Exactly solvable pieces for the spin-1/2 Heisenberg model on a partly bond-decorated Shastry–Sutherland lattice, J = (1/3, 1, −1)

Spins 1/2 sit on the infinite Shastry–Sutherland lattice with an extra site on each bond of one kind. Its 2D cell has twelve sites (A1 to A4, B1 to B8), and B2(0,−1) is B2 shifted by (0,−1) cells. Each cell's 18 bonds form three symmetry classes:
class 1, J₁ = 1/3: A1–B2, A1–B5, A2–B1, A2–B3, A3–B7, A3–B8, A4–B4, A4–B6 (making three-site paths)
class 2, J₂ = 1: A1–B1, A1–B4, A2–B2(0,−1), A2–B7(−1,0), A3–B3, A3–B6, A4–B5(1,0), A4–B8(0,1) (making three-site paths)
class 3, J₃ = −1: A1–A3(−1,1), A2–A4 (original bonds, making dimers)
H = Σ J Sᵢ·Sⱼ counts each bond once, with ħ = 1. Bound the ground-state energy per site, e.

Decimal bounds are rounded outwards (lower ones down, upper ones up). Gaps and percentages come from the printed numbers.

Let cₖ be the mean of ⟨S·S⟩ over class k. The classes have 2/3, 2/3 and 1/6 bonds per site, so e = (2/9)c₁ + (2/3)c₂ − (1/6)c₃. An operator inequality on a small piece, averaged over its symmetry copies, constrains c₁, c₂ and c₃ in any state. Minimizing e under such constraints gives a lower bound. A piece's sites are numbered as listed, and a sum of spins shares its letter with its quantum number.

Single bonds allow −3/4 ≤ c₁, c₂, c₃ ≤ 1/4, so e ≥ −17/24, with the optimum c = (−3/4, −3/4, 1/4).

Stars.
(a) On the two-arm star {A1, B1, B4}, K = S₂+S₃ and T = S₁+K give S₁·K = (1/2)T(T+1) − (1/2)K(K+1) − 3/8, with minimum −1 at (K, T) = (1, 1/2) (next 0 at (0, 1/2), then 1/2 at (1, 3/2)). Its two bonds of class 2 give 2c₂ ≥ −1, which the last optimum's −3/2 violates.
(b) On the three-arm star {A1, B1, B2, B4}, K = S₂+S₃+S₄ and T = S₁+K give S₁·K = (1/2)T(T+1) − (1/2)K(K+1) − 3/8, with minimum −5/4 at (K, T) = (3/2, 1) (next −3/4 at (1/2, 0), then 1/4 at (1/2, 1)). Its bonds 1–3 (class 1) and 1–2, 1–4 (class 2) give c₁ + 2c₂ ≥ −5/4, which the last optimum's −9/4 violates.
By c₃ ≤ 1/4, (a) and (b), e = (1/6)(−c₃) + (1/9)(2c₂) + (2/9)(c₁ + 2c₂) ≥ −1/24 − 1/9 − 5/18 = −31/72, now at c = (−1/4, −1/2, 1/4).

Trial states give upper bounds.
Put B1, B2, B3, B4, B5, B6, B7 and B8 down and A1, A2, A3 and A4 up in every cell. Then 8 of 8, 8 of 8 and 0 of 2 bonds are antiparallel, so c = (−1/4, −1/4, 1/4) and e ≤ −19/72 < −0.2638.
On each antiparallel bond of class 2, with i up and j down, now apply exp(−2iθ SˣᵢSʸⱼ), and write s = sin θ, u = cos θ. These gates commute, and a partner of spin S shortens a site's mean spin by u^(2S). Summing 2S over a site's partners gives m = 2 (A1, A2, A3, A4) and 1 (B1, B2, B3, B4, B5, B6, B7, B8). With g = uᵐ⁻¹, a gated bond's ⟨S·S⟩ is multiplied by gᵢgⱼ + s(gᵢ + gⱼ), and any other's by u^(2S) for each partner that its ends don't share:
  c₁ = −(1/4)u³
  c₂ = −(1/4)u − (1/4)s − (1/4)su
  c₃ = (1/4)u⁴
At s = 0.54, c ≈ (−0.1491, −0.4590, 0.1255) and e ≤ −0.3600.
Or isolate the two-arm stars {A1, B1, B4}, {A2, B2(0,−1), B7(−1,0)}, {A3, B3, B6} and {A4, B5(1,0), B8(0,1)}, repeated in every cell. Rotation-averaged ground states make all other bonds vanish. On {A1, B1, B4}, the levels are those of (a). So e ≤ (−4 × 1)/12 = −1/3 < −0.3333.

Each row keeps the pieces above it, except in the last column. Gaps run from the exact fractions above to the −0.3600 of the gated state, relative to its magnitude.
pieces added | inequalities kept for these pieces (the strongest for each left side) | e ≥ | gap | e ≥ from these and single bonds
single bonds | 6 | −0.7084 | 97% | −0.7084
stars | 13 | −0.4306 | 20% | −0.4306
Of the inequalities kept in all rows together, eleven aren't printed above, as no bound in the table needs them.

So −0.4306 ≤ e ≤ −0.3600. The gated state leaves slack 0.1245 in c₃ ≤ 1/4, 0.0820 in (a) and 0.1829 in (b). Multiplied by 1/6, 1/9 and 2/9, that is 29%, 13% and 58% of the gap of 0.0706. With e ≤ −0.3600, the inequalities above force c₁ ≤ 0.068; −0.500 ≤ c₂ ≤ −0.227; c₃ ≥ −0.174.